Ising model on the honeycomb lattice, with J₁, J₂, J₃, J₄ and h

The infinite honeycomb lattice consists of the integer points (x, y) with x − y not divisible by 3, with metric R² = x² + xy + y². Each site has a spin σ = ±1, and H = Σ J σᵢσⱼ − Σ h σᵢ, counting each pair once, with couplings labelled by symmetry class.

class | R² | example | pairs per site
1 | 1 | (1,0) to (0,1) | 3/2
2 | 3 | (2,0) to (0,1) | 3
3 | 4 | (−1,0) to (1,0) | 3/2
4 | 7 | (−2,0) to (0,1) | 3

Bound the ground-state energy per site, E₀, for (J₁, J₂, J₃, J₄, h) = (4, 1, −1, 1, 13), (3, 2, 2, −1, 8), (−3, 1, 1, 2, 9) and (20, 1, −7, 1, 26).

With spatial averages M = ⟨σ⟩ and C = ⟨σᵢσⱼ⟩, the energy per site is E = (3/2)J₁C₁ + 3J₂C₂ + (3/2)J₃C₃ + 3J₄C₄ − hM. An inequality that holds in every state of a small cluster can be averaged over all the cluster's symmetry images. That makes it a linear constraint on these moments in any configuration, periodic or not. Below, a, b, c, … are the values on a cluster's sites, in order, and brackets give the classes of their pairs. Each step adds a constraint that the last optimum violates, and minimizes E again. The steps were picked from a wider search, with the final certificate known.

For (4, 1, −1, 1, 13), E = −13M + 6C₁ + 3C₂ − (3/2)C₃ + 3C₄. Term by term, E ≥ −53/2 at the moments (M, C₁, C₂, C₃, C₄) = (1, −1, −1, 1, −1).
On the pair a (1,0), b (0,1) [in class 1], L₁ = ⟨(1−a)(1−b)⟩ = 1 − 2M + C₁ ≥ 0. It was −2 at the last optimum; now linear programming gives E ≥ −29/2 at (1, 1, −1, 1, −1).
On (−2,0), (0,1) [in class 4], L₂ = ⟨(1−a)(1−b)⟩ = 1 − 2M + C₄ ≥ 0. It was −2; now E ≥ −27/2 at (0, −1, −1, 1, −1).
On the triangle a (1,0), b (3,1), c (0,2) [ac in class 2; ab, bc in 4], ⟨(a+b+c)²⟩ = 3 + 2C₂ + 4C₄ ≥ 1, as the sum is odd, so L₃ = 1 + C₂ + 2C₄ ≥ 0. It was −2; now E ≥ −11 at (1/2, 0, −1, 1, 0).
On (2,0), (0,1) [in class 2], L₄ = ⟨(1−a)(1−b)⟩ = 1 − 2M + C₂ ≥ 0. It was −1; now E ≥ −21/2 at (0, −1, −1, 1, 0).
On (2,0), (0,1), (1,2) [all pairs in class 2], (a+b+c)² ≥ 1 gives L₅ = 1 + 3C₂ ≥ 0. It was −2; now E ≥ −59/6 at (1/3, −1/3, −1/3, 1, −1/3).
On the parallelogram a (1,0), b (2,0), c (−1,1), d (0,1) [ab, ad, cd in 1; ac, bd in 2; bc in 4], ⟨(a+b+c+d−1)²⟩ = 5 − 8M + 6C₁ + 4C₂ + 2C₄ ≥ 1, so L₆ = 2 − 4M + 3C₁ + 2C₂ + C₄ ≥ 0. It was −4/3; now E ≥ −8 at (1/2, 0, 0, 1, 0).
The certificate is E + 8 = (15/8)L₁ + (13/8)L₂ + (1/4)L₄ + (11/8)L₆ + (3/2)(1 − C₃), in which no term is negative. From above, a search of periodic cells suggests σ = −1 only at (0,1), (2,1), with periods (2,2), (−2,4) (8-site 2×2 cell). Per cell 6 of 12, 12 of 24, 0 of 12 and 12 of 24 pairs are antiparallel, which matches the optimum, so E₀ = −8.
Relative to the ordering energy (a uniformly random configuration’s energy minus this one’s), 8, the gap went 231%, 81%, 69%, 38%, 31%, 23%, 0, and dropping one constraint reopens it to 31% (L₁), 16% (L₂), 2.1% (L₄) or 23% (L₆). For general couplings the multipliers are (3J₁ − 18J₂ − 18J₄ + 3h)/8 on L₁, (18J₄ + h − 3J₁ − 6J₂)/8 on L₂, (6J₂ + h − 3J₁ − 6J₄)/4 on L₄, (3J₁ + 6J₂ + 6J₄ − h)/8 on L₆ and −3J₃/2 on (1 − C₃). Varying h alone, the proof holds for 12 ≤ h ≤ 24. Above 24 the structure is beaten by σ = +1 everywhere, with moments (1, 1, 1, 1, 1).

For (3, 2, 2, −1, 8), E = −8M + (9/2)C₁ + 6C₂ + 3C₃ − 3C₄. With L₁ to L₆, E ≥ −73/6 at (1/3, −1/3, −1/3, −1, 1).
On the sites of L₃, (a−b+c)² ≥ 1 gives L₇ = 1 + C₂ − 2C₄ ≥ 0. It was −4/3; now E ≥ −129/14 at (3/7, −1/7, −1/7, −1, 3/7).
On (−1,0), (1,0), (0,1) [bc in 1; ac in 2; ab in 3], (a+b+c)² ≥ 1 gives L₈ = 1 + C₁ + C₂ + C₃ ≥ 0. It was −2/7; now E ≥ −17/2 at (1/2, 0, 0, −1, 1/2).
On (−1,0), (1,0) [in class 3], L₉ = ⟨(1−a)(1−b)⟩ = 1 − 2M + C₃ ≥ 0. It was −1; now E ≥ −223/30 at (4/15, −1/5, −1/3, −7/15, 1/3).
On a (1,0), b (2,0), c (0,1), d (2,1), e (0,2) [ab, ac, bd, ce in 1; ad, ae, bc, de in 2; be, cd in 3], ⟨(a+b+c+d+e−2)²⟩ = 9 − 20M + 8C₁ + 8C₂ + 4C₃ ≥ 1, so L₁₀ = 2 − 5M + 2C₁ + 2C₂ + C₃ ≥ 0. It was −13/15; now E ≥ −85/14 at (1/7, −5/7, 3/7, −5/7, 5/7).
On the regular hexagon a (1,0), b (2,0), c (0,1), d (2,1), e (0,2), f (1,2) [ab, ac, bd, ce, df, ef in 1; ad, ae, bc, bf, cf, de in 2; af, be, cd in 3], ⟨(a+b+c+d+e+f−1)²⟩ = 7 − 12M + 12C₁ + 12C₂ + 6C₃ ≥ 1, so L₁₁ = 1 − 2M + 2C₁ + 2C₂ + C₃ ≥ 0. It was −4/7; now E ≥ −31/6 at (1/3, −1/3, 1/3, −1/3, 2/3).
The certificate is E + 31/6 = (3/2)L₇ + (3/4)L₉ + (2/3)L₁₀ + (19/12)L₁₁. Take σ = −1 only where 4x − y ≡ 1, 2, 8, 13 mod 18 (12-site cell). Per cell 8 of 18, 20 of 36, 12 of 18 and 10 of 36 pairs are antiparallel, and the moments are (1/3, 1/9, −1/9, −1/3, 4/9), so E₀ = −31/6.
Relative to the ordering energy, 31/6, the gap went 135%, 78%, 65%, 44%, 18%, 0, and dropping one constraint reopens it to 39% (L₇), 9.7% (L₉), 6.5% (L₁₀) or 18% (L₁₁). The simpler choice of σ = −1 only where x − y ≡ 1, 5 mod 9 (6-site cell) has moments (1/3, −1/3, 1/9, 1/9, 5/9), so the certificate's nonzero term is L₉ = 4/9, and it lies (3/4)·(4/9) = 1/3 above the lower bound.

For (−3, 1, 1, 2, 9), E = −9M − (9/2)C₁ + 3C₂ + (3/2)C₃ + 6C₄. With L₁ to L₁₁, E ≥ −11 at (1/3, 1, −1/3, −1/3, −1/3).
On (1,0), (2,0), (0,1) [ab, ac in 1; bc in 2], (b+c−a)² ≥ 1 gives L₁₂ = 1 − 2C₁ + C₂ ≥ 0. It was −4/3; now E ≥ −9 at (0, 1, 1, −1, −1).
On (0,−1), (1,0), (2,0) [bc in 1; ab in 2; ac in 4], (a−b+c)² ≥ 1 gives L₁₃ = 1 − C₁ − C₂ + C₄ ≥ 0. It was −2; now E ≥ −33/4 at (1/4, 1/2, 0, −1/2, −1/2).
On the rectangle a (−1,0), b (1,0), c (−2,2), d (0,2) [ac, bd in 2; ab, cd in 3; ad, bc in 4], ⟨(a+b+c+d−1)²⟩ = 5 − 8M + 4C₂ + 4C₃ + 4C₄ ≥ 1, so L₁₄ = 1 − 2M + C₂ + C₃ + C₄ ≥ 0. It was −1/2; now E ≥ −15/2 at (1/4, 1/2, 0, 0, −1/2).
On a (1,0), b (0,1), c (3,1), d (0,2) [ab, bd in 1; ad in 2; ac, cd in 4; bc in a further class 5, with R² = 9], ⟨(a−b+c+d−1)²⟩ = 5 − 4M − 4C₁ + 2C₂ + 4C₄ − 2C₅ ≥ 1, so 2 − 2M − 2C₁ + C₂ + 2C₄ − C₅ ≥ 0. On a (1,−1), b (−1,0), c (2,0), d (0,2) [ab, ac in 2; cd in 3; ad, bd in 4; bc in 5], ⟨(a+b+c+d−1)²⟩ = 5 − 8M + 4C₂ + 2C₃ + 4C₄ + 2C₅ ≥ 1, so 2 − 4M + 2C₂ + C₃ + 2C₄ + C₅ ≥ 0. Adding these two cancels C₅ and leaves L₁₅ = 4 − 6M − 2C₁ + 3C₂ + C₃ + 4C₄ ≥ 0. It was −1/2; now E ≥ −36/5 at (2/5, 3/5, 1/5, −1/5, −1/5).
On a (0,−1), b (1,0), c (2,0), d (0,1) [bc, bd in 1; ab, cd in 2; ad in 3; ac in 4], ⟨(a−b+c+d−1)²⟩ = 5 − 4M − 4C₁ + 2C₃ + 2C₄ ≥ 1, so L₁₆ = 2 − 2M − 2C₁ + C₃ + C₄ ≥ 0. It was −2/5; now E ≥ −7 at (1/3, 5/9, 1/9, 1/9, −1/3).
The certificate is E + 7 = L₂ + (1/2)L₁₂ + (1/2)L₁₃ + L₁₅ + (1/2)L₁₆. Take σ = −1 only at (0,−1), (1,−1), (−1,0), (1,0), (−1,1), (0,1), with periods (3,3), (−3,6) (18-site 3×3 cell). Per cell 6 of 27, 24 of 54, 12 of 27 and 36 of 54 pairs are antiparallel, which matches the optimum, so E₀ = −7.
Relative to the ordering energy, 7, the gap went 57%, 29%, 18%, 7.1%, 2.9%, 0, and dropping one constraint reopens it to 5.2% (L₂), 7.1% (L₁₂), 2.9% (L₁₃), 7.1% (L₁₅) or 2.9% (L₁₆). For general couplings the multipliers are (5h − 2J₁ − 8J₂ − 13J₃ − 12J₄)/6 on L₂, (2J₂ + h − 4J₁ − 8J₃ − 6J₄)/6 on L₁₂, (12J₄ − J₁ − 4J₂ − 2J₃ − 2h)/6 on L₁₃, (J₁ + 4J₂ + 2J₃ + 6J₄ − h)/6 on L₁₅ and (7J₃ + h − J₁ − 4J₂ − 6J₄)/6 on L₁₆. Varying J₃ alone, the proof holds for 4/7 ≤ J₃ ≤ 11/8.

For (20, 1, −7, 1, 26), E = −26M + 30C₁ + 3C₂ − (21/2)C₃ + 3C₄. With L₁ to L₁₆, E ≥ −81/2 at (0, −1, 1, 1, −1).
On the sites of L₈, (b+c−a)² ≥ 1 gives L₁₇ = 1 + C₁ − C₂ − C₃ ≥ 0. It was −2; now E ≥ −101/4 at (1/4, −1/2, 0, 1/2, 1/2).
On the centred triangle a (1,−1), b (1,0), c (2,0), d (0,1) [ab, bc, bd in 1; ac, ad, cd in 2], ⟨(a+b+c+d−1)²⟩ = 5 − 8M + 6C₁ + 6C₂ ≥ 1, so L₁₈ = 2 − 4M + 3C₁ + 3C₂ ≥ 0. It was −1/2; now E ≥ −241/10 at (1/5, −3/5, 1/5, 1/5, 1/5).
On a (2,−2), b (0,−1), c (1,−1), d (3,−1), e (2,0), f (−1,1), g (0,1), k (2,1), l (0,2), add these lines, whose means follow the arrows:
  3(ac + bc + de + ek + fg + gl) → 18C₁
  2(ab + dk + fl) − 2(ad + bf + ce + cg + eg + kl) → −6C₂
  −2(ae + bg + cd + cf + el + gk) → −12C₃
  −(ag + be + ck + cl + dg + ef) → −6C₄
Over 2⁹ states the least sum is −14, so L₁₉ = 7 + 9C₁ − 3C₂ − 6C₃ − 3C₄ ≥ 0. It was −4/5; now E ≥ −143/6 at (1/3, −1/3, 1/9, 5/9, 1/9).
The certificate is E + 143/6 = 2L₁ + 4L₆ + (17/2)L₁₇ + (3/2)L₁₈ + (1/3)L₁₉. Take σ = −1 only at (0,−1), (5,0), (0,1), (2,1), (1,3), (1,5), with periods (3,3), (−3,6) (18-site 3×3 cell). Per cell 18 of 27, 24 of 54, 6 of 27 and 24 of 54 pairs are antiparallel, which matches the optimum, so E₀ = −143/6.
Relative to the ordering energy, 143/6, the gap went 70%, 5.9%, 1.1%, 0, and dropping one constraint reopens it to 2.0% (L₁), 11% (L₆), 11% (L₁₇), 1.7% (L₁₈) or 1.1% (L₁₉). As C₄ = 1/9 − (2/3)L₁ + (2/3)L₆ + (2/3)L₁₇ − (1/3)L₁₈ − (1/9)L₁₉, any configuration within ε of E₀ has 1/9 − (1/3)ε ≤ C₄ ≤ 1/9 + (1/6)ε.

The searches whose results were kept took 1 s.